A particle in a convex octagon

The vertices are A(1, 0), B(2, 0), C(9, 1), D(9, 4), E(8, 6), F(1, 6), G(0, 2) and H(0, 1). Bound the lowest eigenvalue λ of the continuum −∇² with hard walls.

Bounds are rounded outwards (lower ones down, upper ones up), and mean energies are rounded up. Gaps and errors come from the printed bounds.

Each side has a linear function d that vanishes on it, and a point's distance from it is d/|∇d|.

side | function | length | value at (4, 3) | length/distance
AB | d₁ = y | 1 | 3 | 1/3
BC | d₂ = 7y + 2 − x | 5√2 | 19 | 50/19
CD | d₃ = 9 − x | 3 | 5 | 3/5
DE | d₄ = 22 − 2x − y | √5 | 11 | 5/11
EF | d₅ = 6 − y | 7 | 3 | 7/3
FG | d₆ = 4x + 2 − y | √17 | 15 | 17/15
GH | d₇ = x | 1 | 4 | 1/4
HA | d₈ = x + y − 1 | √2 | 6 | 1/3

The area is S = 47, the perimeter P = 26.8445, and the last column adds up to Q = 8.0695. As 4d₂ + 27d₅ + d₆ = 172, the inradius is R ≤ 172/(20√2 + 27 + √17) ≤ 2.896. With j = 2.4048255… the first zero of J₀, the classical inequalities for convex regions give:

name | inequality | bound
Hersch | λ ≥ (π/2R)² | 0.2941
Makai | λ ≥ (πP/4S)² | 0.2012
Faber–Krahn | λ ≥ πj²/S | 0.3865
Pólya–Szegő | λ ≤ j²Q/2S | 0.4965
Pólya | λ ≤ (πP/2S)² | 0.8050

Next, |∇ψ|² = (∂yψ)² + (∂xψ)². The longest chords in these directions are 6×(0, 1) (between F and A) and 9×(1, 0) (between H and C). On a chord t×v, the squared derivative along v costs at least π²/t², so λ ≥ π²(1/36 + 1/81) ≥ 0.3960.

Barta's bound is the infimum of −∇²φ/φ for a positive φ. With φ = d₁^0.1 d₂^0.9 d₃^0.7 d₄^0.3 d₅^0.9 d₆^0.5 d₇^0.5 d₈^0.2 that ratio is

0.09/d₁² + 4.5/d₂² + 0.21/d₃² + 1.05/d₄² + 0.09/d₅² + 4.25/d₆² + 0.25/d₇² + 0.32/d₈² − 1.26/(d₁d₂) + 0.06/(d₁d₄) + 0.18/(d₁d₅) + 0.1/(d₁d₆) − 0.04/(d₁d₈) − 1.26/(d₂d₃) + 2.7/(d₂d₄) + 11.34/(d₂d₅) + 9.9/(d₂d₆) + 0.9/(d₂d₇) − 2.16/(d₂d₈) − 0.84/(d₃d₄) + 2.8/(d₃d₆) + 0.7/(d₃d₇) + 0.28/(d₃d₈) − 0.54/(d₄d₅) + 2.1/(d₄d₆) + 0.6/(d₄d₇) + 0.36/(d₄d₈) − 0.9/(d₅d₆) + 0.36/(d₅d₈) − 2/(d₆d₇) − 0.6/(d₆d₈) − 0.2/(d₇d₈).

Exact Bernstein coefficients on 20 triangles show it to be at least 0.35. At (4.1, 3.2), where d = (3.2, 20.3, 4.9, 10.6, 2.8, 15.2, 4.1, 6.3), it is 0.3511. This bound is below Faber–Krahn's.

Crouzeix–Raviart elements prove λ₂ ≥ 0.846, so Temple's bound is mean − variance/(0.846 − mean). The trial states are d₁d₂d₃d₄d₅d₆d₇d₈ times a polynomial. The mean energy and variance below belong to the polynomial that is best for Temple, and Rayleigh's upper bound has its own.

degree | terms | mean | variance | Temple | Rayleigh | gap/Rayleigh | time
0 | 1 | 0.5635 | 0.162 | no bound | 0.5635 | – | 10 ms
1 | 3 | 0.5166 | 0.11995 | 0.1524 | 0.5082 | 70% | 20 ms
2 | 6 | 0.4987 | 0.113 | 0.1733 | 0.4757 | 64% | 20 ms
4 | 15 | 0.4934 | 0.0910 | 0.2353 | 0.4589 | 49% | 30 ms
6 | 28 | 0.4882 | 0.06717 | 0.3004 | 0.4535 | 34% | 50 ms
8 | 45 | 0.4851 | 0.0516 | 0.3421 | 0.4514 | 24% | 80 ms

Lehmann–Goerisch with 1106 quintic finite-element functions gives 0.4493679 ≤ λ ≤ 0.4493683. Measured from the latter, Temple's error at degree 8 is about 53 times Rayleigh's. At B, with 171.9°, ψ grows as r^1.05, but these polynomials as r².